Quantum bond vibrations in a C₂₆H₁₆ skeleton with six six-membered rings

In a Su–Schrieffer–Heeger model without Coulomb terms, 26 π electrons in all, each of spin ½, move on 26 carbon atoms, bonded along 1–2–3–4–5–6–7–8–9–10–1, 3–8, 6–14–15–16–17–18–13–14, 7–11–12–13, 11–22–21–20–19–12, 20–26–25–24–23–21. The one-electron matrix h has −t on each of the 31 bonds, and each t is the coordinate of its own untruncated oscillator, with the potential (t − 1)²/κ and the quantum ω. In units of an unstrained bond's hopping, κ = 1 and ω = 0.2. Enclose the ground energy E, counted from the free oscillators' zero-point energy.

Bounds are rounded outwards (lower ones down, upper ones up), and both terms of a bond's energy are rounded so as to lower it. The tables' gaps come from the printed numbers.

At t = 1, det(x + h) = (x² − 2)(x²⁴ − 29x²² + 361x²⁰ − 2541x¹⁸ + 11221x¹⁶ − 32630x¹⁴ + 63830x¹² − 84285x¹⁰ + 74185x⁸ − 42161x⁶ + 14550x⁴ − 2701x² + 200). The occupied Hückel levels are −2.592, −2.277, −2.151, −1.762, −1.674, −1.414, −1.301, −1.198, −1.160, −0.902, −0.822, −0.630, −0.447, which before rounding give −36.662. A Lewis structure that doubles 1–10, 2–3, 4–5, 6–7, 8–9, 11–22, 12–19, 13–18, 14–15, 16–17, 20–26, 21–23, 24–25, at t = 2, gives E ≤ −13·3 = −39.

At any geometry the electrons' energy is at least −tr|X|, with X = h − μ, and tr|X| ≤ tr(A + XA⁻¹X)/2 for every matrix A > 0. That is quadratic in the t's, so H lies above a set of softened harmonic oscillators. For μ = 0 and a diagonal A, each atom adds −A/2. A bond gains −ct², with c the mean of 1/A on its two atoms, and its ground energy is −c/(1 − κc) + (ω/2)(√(1 − κc) − 1).
A = 2.6, as in McClelland's bound, gives E ≥ −26·1.3 − 31(0.625 + 0.0216) = −53.8446. Better, take A = 2.4 on the 16 atoms with two bonds and 2.8 on the ten atoms with three bonds:
ten bonds of type 2–2: c = 5/12, 1 − κc = 7/12, energy −0.7143 − 0.0237
twelve bonds of type 2–3: c = 65/168, 1 − κc = 103/168, energy −0.6311 − 0.0217
nine bonds of type 3–3: c = 5/14, 1 − κc = 9/14, energy −0.5556 − 0.0199
So E ≥ −(16·2.4 + 10·2.8)/2 − 10·0.738 − 12·0.6528 − 9·0.5755 = −53.5931.

From above, relaxing the bonds to t = 1 + κp, with p the bond order, moves the levels to −4.01, −3.61, −3.43, −2.86, −2.70, −2.27, −2.10, −1.87, −1.85, −1.49, −1.35, −1.11, −0.85, at an elastic cost of 11.199. From the unrounded levels, that determinant gives E ≤ −47.798, and mixing in states with one phonon and one electron–hole pair gives E ≤ −48.026 (60 ms). The unrounded levels' HOMO–LUMO gap goes from 0.893 to 1.692. The tables give upper minus lower bound relative to the upper bound's gain over Hückel, here 11.364. The choice A = |X|, with μ at the Fermi level, makes the inequality exact at one geometry. At the relaxed one its diagonal is 2.21, 2.15, 2.48, 2.14, 2.17, 2.41, 2.36, 2.46, 2.15, 2.20, 2.45, 2.44, 2.43, 2.44, 2.16, 2.21, 2.20, 2.17, 2.07, 2.48, 2.49, 2.06, 2.14, 2.20, 2.20, 2.14. The first two rows are worked above, and each later bound is a separate certificate with a full matrix A.
A | E ≥ | gap
a number | −53.8446 | 51%
by number of bonds | −53.5931 | 49%
|X| with every t ≈ 1.59 | −49.169 | 10%
|X| at the relaxed geometry | −48.798 | 6.8%
optimized (10 ms) | −48.776 | 6.6%

At the relaxed geometry the comparison potential touches the true one and is convex, so for classical nuclei that geometry is the global minimum (to 10⁻⁶ in energy). The optimized A leaves frequencies of 0.57 to 0.80 times ω. Against the determinant it loses 0.978, 2.1% of that in the potential's minimum and 97.9% in zero-point energy, while the phonon admixture gains 0.228. Uncertified:
bonds | Hückel p | relaxed t | mean t in the lower bound
1–2 | 0.72 | 1.75 | 1.73
1–10 | 0.61 | 1.57 | 1.57
2–3 | 0.56 | 1.54 | 1.54
3–4 | 0.53 | 1.50 | 1.50
3–8 | 0.53 | 1.57 | 1.55
4–5 | 0.74 | 1.78 | 1.76
5–6 | 0.55 | 1.52 | 1.52
6–7 | 0.60 | 1.66 | 1.62
6–14 | 0.43 | 1.38 | 1.39
7–8 | 0.50 | 1.49 | 1.48
7–11 | 0.44 | 1.39 | 1.40
8–9 | 0.57 | 1.55 | 1.54
9–10 | 0.71 | 1.75 | 1.73
11–12 | 0.51 | 1.50 | 1.49
11–22 | 0.65 | 1.69 | 1.66
12–13 | 0.43 | 1.37 | 1.38
12–19 | 0.66 | 1.69 | 1.67
13–14 | 0.56 | 1.60 | 1.57
13–18, 14–15 | 0.60 | 1.61 | 1.59
15–16, 17–18 | 0.69 | 1.70 | 1.69
16–17 | 0.64 | 1.62 | 1.61
19–20, 21–22 | 0.58 | 1.57 | 1.56
20–21 | 0.50 | 1.53 | 1.51
20–26, 21–23 | 0.55 | 1.51 | 1.51
23–24, 25–26 | 0.73 | 1.77 | 1.75
24–25 | 0.60 | 1.54 | 1.54

one change | range of relaxed t | E ≥, relaxed A | E ≥, optimized A | E ≤ | gap
ω = 0.03 | as above | −47.948 | −47.948 | −47.835 | 1.0%
ω = 0.3 | as above | −49.297 | −49.249 | −48.124 | 9.8%
ω = 0.5 | as above | −50.296 | −50.171 | −48.298 | 16%
ω = 1 | as above | −52.793 | −52.354 | −48.647 | 31%
κ = 0.1 | 1.04 to 1.07 | −37.903 | −37.903 | −37.806 | 8.5%
κ = 0.2 | 1.08 to 1.15 | −39.135 | −39.133 | −38.946 | 8.2%
κ = 0.3 | 1.12 to 1.23 | −40.359 | −40.355 | −40.084 | 7.9%
κ = 1.2 | 1.43 to 1.94 | −51.183 | −51.155 | −50.295 | 6.3%
κ = 1.5 | 1.51 to 2.20 | −54.750 | −54.715 | −53.702 | 5.9%